Glauber dynamics of the Ising model with mixed couplings in a field on the breathing pyrochlore lattice

Every site of the breathing pyrochlore lattice (each site has 3 up-tetrahedron bonds and 3 down-tetrahedron bonds) has a spin + or −. A configuration's weight has a factor 5/4 per up-tetrahedron bond with equal spins, 1/2 per down-tetrahedron bond with equal spins and 3 per +. At rate 1 each site is redrawn given the rest. Bound the generator's least nonzero decay rate Δ, for all large periodic systems whose sides are multiples of 6 cells.

All bounds and ranges are rounded outwards (lower limits down, upper ones up). The percentage width comes from the printed bounds.

Dobrushin's bound. A one-site difference between two coupled copies heals at rate 1. It spreads to a neighbour no faster than its influence, the total variation by which it changes that neighbour's law. So Δ ≥ 1 − Σ influence. Throughout, outside neighbours are treated as independent, even if shared or adjacent, which only adds cases. A site's law, as one neighbour (the partner) changes, with one row for each value of its odds:
other neighbours | odds +:− without the partner | P(+) if the partner is +, − | influence (decimals rounded up)
up-tetrahedron bond (largest only):
up-tetrahedron ++, down-tetrahedron +++ | 75:128 | 375/887, 15/47 | 0.1037
up-tetrahedron ++, down-tetrahedron ++− | 75:32 | 375/503, 15/23 | 0.0934
up-tetrahedron +−, down-tetrahedron +++ | 3:8 | 15/47, 3/13 | 54/611
up-tetrahedron +−, down-tetrahedron ++− | 3:2 | 15/23, 6/11 | 27/253
up-tetrahedron +−, down-tetrahedron +−− | 6:1 | 15/17, 24/29 | 27/493
up-tetrahedron −−, down-tetrahedron +++ | 6:25 | 3/13, 24/149 | 135/1937
up-tetrahedron −−, down-tetrahedron ++− | 24:25 | 6/11, 96/221 | 270/2431
up-tetrahedron −−, down-tetrahedron +−− | 96:25 | 24/29, 384/509 | 0.0732
down-tetrahedron bond (largest only):
up-tetrahedron +++, down-tetrahedron ++ | 375:256 | 375/887, 375/503 | 0.3228
up-tetrahedron +++, down-tetrahedron +− | 375:64 | 375/503, 375/407 | 0.1759
up-tetrahedron ++−, down-tetrahedron ++ | 15:16 | 15/47, 15/23 | 360/1081
up-tetrahedron ++−, down-tetrahedron +− | 15:4 | 15/23, 15/17 | 90/391
up-tetrahedron +−−, down-tetrahedron ++ | 3:5 | 3/13, 6/11 | 45/143
up-tetrahedron +−−, down-tetrahedron +− | 12:5 | 6/11, 24/29 | 90/319
up-tetrahedron −−−, down-tetrahedron ++ | 48:125 | 24/149, 96/221 | 0.2734
up-tetrahedron −−−, down-tetrahedron +− | 192:125 | 96/221, 384/509 | 0.3201
With the largest influences rounded up, 1 − (3·0.1111 + 3·0.3331) is about −0.33, so it fails.

Pairs. Minus the generator is a sum H of projectors hₓ = 1 − (conditional average over site x), which commute unless adjacent, so H² ≥ H + Σ{h,h′} over bonds. Also {h,h′} ≥ −c(h + h′), with c the two sites' maximal correlation given the rest. The largest distinct values:
bond | their odds without each other | joint weights | c²
up-tetrahedron | 24:25, 24:25 | [[576,480], [480,625]] | 129600²/(1056·1105·1056·1105) = 0.01234
down-tetrahedron | 15:16, 15:16 | [[225,480], [480,256]] | 172800²/(705·736·705·736) = 0.1109
So the largest c on each bond equals the largest influence, and this gains nothing on Dobrushin.

Clusters. A semidefinite program shares the products in H² among the bonds and the connected sets of k sites, so that each set's Σb{h,h′} + Σah is ≥ 0 for every boundary. Then Δ ≥ 1 − Σa, summed over the sets that contain a site.
k | shapes | boundary cases | Δ ≥ (each a constant) | Δ ≥ (each a depends on the neighbours) | unknowns in the latter | seconds
2 | 2 | 156 | fails (≈ −0.33) | fails (≈ −0.10) | 48 | 0.09
3 | 3 | 1692 | 0.185 | 0.275 | 185 | 3
Without the positive products of non-neighbours, k = 3 gives 0.275.

Upper bound. Δ ≤ ⟨H²⟩/⟨H⟩ for any test function. Take Σεₓuₓ, with u = 1, −1 on +, − and ε having phases in multiples of π/3 whose differences have mean cosine 1 on up-tetrahedron bonds and −1/3 on down-tetrahedron bonds (averaging over the pattern's symmetric images gives every such bond that mean). With dₓ = hₓuₓ, the ratio is 1 + 2Σ_bonds Re(ε*ε′)⟨dd′⟩/Σ_sites |ε|²⟨d²⟩. Each average lies between its extremes over all boundary conditions of a surrounding patch:
patch | ⟨d²⟩ | ⟨dd′⟩ up-tetrahedron | ⟨dd′⟩ down-tetrahedron | Δ ≤
10 sites (0.02 s) | 0.553 to 0.823 | −0.0762 to −0.037 | 0.115 to 0.24 | 0.726
14 sites (0.03 s) | 0.581 to 0.816 | −0.0754 to −0.0408 | 0.12 to 0.238 | 0.703
20 sites (0.6 s) | 0.63 to 0.807 | −0.0739 to −0.0462 | 0.129 to 0.233 | 0.669
Per cell, the last is 1 + (−12·0.0462 − 4·0.129)/(4·0.807). So 0.275 ≤ Δ ≤ 0.669, a width of 59% of the upper bound.